A renormalized lower bound for the spin-1 XYZ chain

Each site n ∈ ℤ has a spin Sₙ of length 1 (ħ = 1), and

H = Σₙ [−SˣₙSˣₙ₊₁ − 0.75 SʸₙSʸₙ₊₁ − 0.2 SᶻₙSᶻₙ₊₁].

Bound the ground-state energy per site, e, by consistent marginals that a matrix-product tensor compresses.

Bounds are rounded outwards (lower ones down, upper ones up). Gaps come from the printed numbers.

Take the matrix-product state with A(+) = [[2, −1], [1, 0]], A(0) = [[3, 0], [0, 1]] and A(−) = [[2, 1], [−1, 0]]. On the entries 11, 12, 22 of a symmetric M, its transfer map M → ΣAMAᵀ is [[17, 0, 2], [0, 1, 0], [2, 0, 1]], with leading eigenvalue 9 + 2√17 ≈ 17.25. Contracting with the fixed point [[0.890, 0], [0, 0.110]] (shown rounded) on both sides gives ⟨SˣₙSˣₙ₊₁⟩ = 0.9538, ⟨SʸₙSʸₙ₊₁⟩ = 0.1292 and ⟨SᶻₙSᶻₙ₊₁⟩ = −0.1060, so e ≤ −1.0295. Bond dimension χ = 32 gives e ≤ −1.030612. The best product state found has −1.000000, which puts the correlation energy at about 0.030612. Gaps to −1.030612, in brackets below, are fractions of that.

Minimizing the energy over density matrices of a window whose left and right marginals agree gives e ≥ −1.160 on 2 sites (423%), −1.058 on 3 (89%), −1.0389 on 4 (27%) and −1.0333 on 5 (8.8%), the last in 2 s.

Beyond four sites, keep only ω = (1⊗W⊗1)ρ(1⊗W⊗1)ᵀ, of side 9χ², where W sends the inner spins to the product of their matrices: ++ → [[3, −2], [2, −1]], +0 → [[6, −1], [3, 0]], +− → [[5, 2], [2, 1]], 0+ → [[6, −3], [1, 0]], 00 → [[9, 0], [0, 1]], 0− → [[6, 3], [−1, 0]], −+ → [[5, −2], [−2, 1]], −0 → [[6, 1], [−3, 0]], −− → [[3, 2], [−2, −1]], and so on. If R and L multiply in one more spin's matrix on the right and on the left, the next length's ω′ ⪰ 0 has tr_right ω′ = (1⊗R)ω(1⊗R)ᵀ and tr_left ω′ = (L⊗1)ω(L⊗1)ᵀ. The state is also averaged over the rotation by π about z and the rotation by π about x, which the four-site ρ must respect. The true state meets all these conditions whatever the tensor, so each entry below is a lower bound on e. A column ends when it stalls, closes the gap or grows costly.

sites | side of ρ | the tensor above | a χ = 3 tensor with energy −1.030580
6 | 729 | −1.0317 (3.6%), 0.2 s | −1.03155 (3.1%), 2 s
8 | 6561 | −1.03099 (1.2%), 0.3 s | −1.03076 (0.48%), 4 s
12 | 3¹² | −1.03088 (0.88%), 0.6 s | −1.030638 (0.085%), 11 s
16 | 3¹⁶ | −1.03088 (0.88%), 0.8 s | −1.030636 (0.078%), 15 s
24 | 3²⁴ | not run | −1.030636 (0.078%), 27 s

Compression leaves a gap of 0.000024 at best in this table, 112 times smaller than the 0.002688 of five full sites. A random χ = 2 tensor gives −1.0325 (6.2%) on 12 sites. Altogether −1.030636 ≤ e ≤ −1.030612. The lower bound comes from the table's entry for 24 sites and χ = 3, and the upper from the state with χ = 32, by separate certificates that are not printed.

uncertified mean | optimum on 24 sites, χ = 3 | a trial state of large χ
SˣₙSˣₙ₊₁ | 0.9543 | 0.9545
SʸₙSʸₙ₊₁ | 0.1287 | 0.1283
SᶻₙSᶻₙ₊₁ | −0.1007 | −0.1005